Lower bounds from smaller clusters, for charges (−1, −2, +4, −1) of masses (2, 2, 1, 1) in a plane

Four point charges move in a continuous plane, with H = Σ pᵢ²/2mᵢ + Σᵢ<ⱼ qᵢqⱼ/rᵢⱼ and ħ = 1. Particles 1 to 4 have charges −1, −2, +4, −1 and masses 2, 2, 1, 1. E is the bottom of the spectrum, at zero total momentum. Labels such as 13 name groups of particles. Bound E by splitting H.

Bounds are rounded outwards (lower ones down, upper ones up). Gaps, and percentages of them, come from the printed numbers.

If H is split into pieces, E is at least the sum of their ground energies. An attraction −g/r with kinetic energy νk²/2, where the momentum k is conjugate to the separation, has the ground energy −2g²/ν. An isolated pair has ν = 1/mᵢ + 1/mⱼ:
attracting pairs | g | ν | energy alone
13 | 4 | 1.5 | −64/3
23 | 8 | 1.5 | −256/3
34 | 4 | 2 | −16

Drop the repulsions (12, 14, 24) and divide each particle's kinetic energy equally among its attractions. Rounded down, the pairs get ν₁₃ = ν₂₃ = 5/6; ν₃₄ = 4/3, so E ≥ −2[16/(5/6) + 64/(5/6) + 16/(4/3)] = −216.00. Better, particle 3 gives 0.17 to 13 and 0.83 to 23. Then ν₁₃ = 0.67; ν₂₃ = 1.33; ν₃₄ = 1, and E ≥ −2[16/0.67 + 64/1.33 + 16/1] ≥ −176.01.

At zero total momentum p₁ can be eliminated, and any combination Σcₙpₙ with cⱼ − cᵢ = 1 (and c₁ = 0) is conjugate to the separation of i and j. A semidefinite program picks
k₁₃ = 0.778p₂ + p₃ + 0.668p₄, ν₁₃ = 1.08
k₂₃ = −0.489p₂ + 0.511p₃ − 0.01p₄, ν₂₃ = 1.423
k₃₄ = −0.056p₂ − 0.174p₃ + 0.826p₄, ν₃₄ = 1.491
To three decimals, Σνk² is 0.999p₂² + 1.497p₃² + 1.499p₄² + 0.998p₂·p₃ + 0.999p₂·p₄ + p₃·p₄, and twice the kinetic energy is p₂² + 1.5p₃² + 1.5p₄² + p₂·p₃ + p₂·p₄ + p₃·p₄. Unrounded, the latter minus the former is positive semidefinite. So E ≥ −2[16/1.08 + 64/1.423 + 16/1.491] ≥ −141.05.

A triple can also keep part of a repulsion. Each takes a positive part of the kinetic form, which fixes its three ν (rounded here, with their shares of the isolated values; the rest of each is spent in triples that lack that pair). Its energy is at least inf (hφ)/φ for its Hamiltonian h and any φ > 0 (Barta). Here log φ is a polynomial of 255 terms in compactified distances, and Bernstein expansions verify the infimum. With optimized shares:
123: potential −3.04/r₁₃ − 5.44/r₂₃ + 2/r₁₂, with ν₁₃ = 1.037 (69%), ν₂₃ = 1.021 (68%), ν₁₂ = 0.549 (55%). Its pair 23 alone would have −57.97, and the triple is above −63.793.
134: potential −0.96/r₁₃ − 1.36/r₃₄ + 1/r₁₄, with ν₁₃ = 0.3678 (25%), ν₃₄ = 0.7062 (35%), ν₁₄ = 0.4454 (30%). Its pair 34 alone would have −5.238, and the triple is above −6.315.
234: potential −2.56/r₂₃ − 2.64/r₃₄ + 2/r₂₄, with ν₂₃ = 0.4755 (32%), ν₃₄ = 1.0251 (51%), ν₂₄ = 0.6093 (41%). Its pair 23 alone would have −27.57, and the triple is above −29.685.
So E ≥ −63.793 − 6.315 − 29.685 ≥ −99.80.

From above, 200 correlated Gaussians give E ≤ −97.83, in ball arithmetic. Relative to that energy:
pieces | E ≥ | gap | seconds
pairs, equal shares | −216.00 | 121% | –
pairs, tuned shares | −176.01 | 80% | –
pairs, mixed momenta | −141.05 | 44% | 0.03
triples | −99.80 | 2.0% | 130
Thus −99.80 ≤ E ≤ −97.83, from the row for triples. Triples close 95% of the gap that pairs leave.

The rest is uncertified. The triples' own trial energies add up to −99.00, so up to about 41% of their gap comes from bounding them, and the rest from the splitting. With the repulsions dropped, the best triples would give about −138. In the Gaussian state the repulsion is 14.5 (12), 3.35 (14) and 8.42 (24), or 61% of the pairs' gap of 43.22. Each triple's mean in that state exceeds its bound. The last column is the loss, relative to |E|, of the best splitting without that triple and its copies.
triple | mean | excess, over all copies | loss without it
123 | −62.991 | 0.802 | 21%
134 | −5.861 | 0.454 | 3.9%
234 | −28.987 | 0.698 | 13%

The relaxations' optimal ⟨1/r⟩, beside the Gaussian state's:
pairs | coupling | pairs' optimum | triples' optimum | Gaussians
12 | +2 | dropped | 7.1 | 7.26
13 | −4 | 14.8 | 8.8 | 8.65
14 | +1 | dropped | 3.2 | 3.35
23 | −8 | 22.5 | 21 | 21.1
24 | +2 | dropped | 4.4 | 4.21
34 | −4 | 10.7 | 5.4 | 4.67